Extinction rate of a population with infection and erosion

Each site of an infinite chain is empty (0) or holds a particle (1). Strings of adjacent sites change as follows:
1 → 0 at rate 1
10 → 11 and 01 → 11 at rate 0.5 each
10 → 00 and 01 → 00 at rate 0.25 each
Bound the gap α above the empty state: the supremum of the rates at which the mean particle number decays exponentially from every finite start.

Bounds are rounded outwards (lower ones down, upper ones up). Percentages come from the printed bounds.

Let [w] count the occurrences of a pattern w, with * for any site, and let a prime denote the expected rate of change. Empty sites can be eliminated, as in [10] = [1] − [11]. Then
[1]′ = −0.5[1] − 0.5[11]
[11]′ = [1] − 3.5[11] + [1*1] − 0.5[111]
[1*1]′ = [11] − 3[1*1] − 0.5[111] + [1**1] − 0.25[1*11] − 0.25[11*1]
[111]′ = [11] + [1*1] − 5.5[111] + 0.5[1*11] + 0.5[11*1] − 0.5[1111]

Lower bounds. These equations need not close. It is enough to find a combination F, at least a multiple of the particle number, with F′ ≤ −γF in every finite configuration; then α ≥ γ.
- F = [1] has F′ = −0.5[1] − 0.5[11]. On the configurations 1, 11, 101, 111, 1001, 1011, 1101, 1111, −F′/F is 0.50, 0.75, 0.50, 0.83, 0.50, 0.67, 0.67, 0.88. In general −F′ − 0.5F = 0.5[11] ≥ 0, so α ≥ 0.5.
- F = 5[1] − [11] = 4[1] + [01] has F′ = −3.5[1] + [11] − [1*1] + 0.5[111]. On the configurations 1, 11, 101, 111, 1001, 1011, 1101, 1111, −F′/F is 0.70, 0.67, 0.80, 0.69, 0.70, 0.75, 0.75, 0.71. In general −F′ − 0.66F = 0.03[1] + 0.17[010] + [101] + 0.33[111] ≥ 0, so α ≥ 0.66.
- F = 30[1] − 6[11] − 2[1*1] + [111] = 23[1] + 5[01] + 2[001] + [011] has F′ = −21[1] + 5[11] + [1*1] − 1.5[111] − 2[1**1] + [1*11] + [11*1] − 0.5[1111]. On the configurations 1, 11, 101, 111, 1001, 1011, 1101, 1111, −F′/F is 0.70, 0.69, 0.71, 0.69, 0.73, 0.71, 0.71, 0.71. In general −F′ − 0.68F = 0.14[1] + 0.82[101] + 0.72[111] + 0.46[0010] + 2[1001] + 0.54[1011] + [1101] + 0.5[1111] ≥ 0, so α ≥ 0.68.

Upper bounds. Ending the process once its particles span more than 3 sites only speeds the decay. The shapes 1, 11, 101, 111 then have the generator G = [[−2.5,1,0,0], [2.5,−3.5,0,1], [3,0,−5,1], [0,2.5,1,−4.5]]. The vector f = (13, 20, 14, 18) has −Gf = (12.5, 19.5, 13, 17) ≤ 0.975f, so α ≤ 0.975. Widths 2, 4, 6, 9, 12 with f optimized give 1.35, 0.816, 0.722, 0.6994, 0.69716 (the last in 4 s).

An F with F′ ≥ −γF likewise gives α ≤ γ. Linear programs over the patterns up to each length, verified in integers, give:
length | α ≥ | α ≤ | seconds
1 | 0.500 | 1.00 | 0.2
2 | 0.677 | 0.814 | 0.2
3 | 0.6940 | 0.746 | 0.2
4 | 0.69643 | 0.718 | 0.2
5 | 0.69684 | 0.7060 | 0.3
6 | 0.69691 | 0.7010 | 0.4
8 | 0.69693 | 0.69773 | 8

So 0.69693 ≤ α ≤ 0.69716, a width of 0.033% of the upper bound. Counts of single sites reach 72% of the upper bound.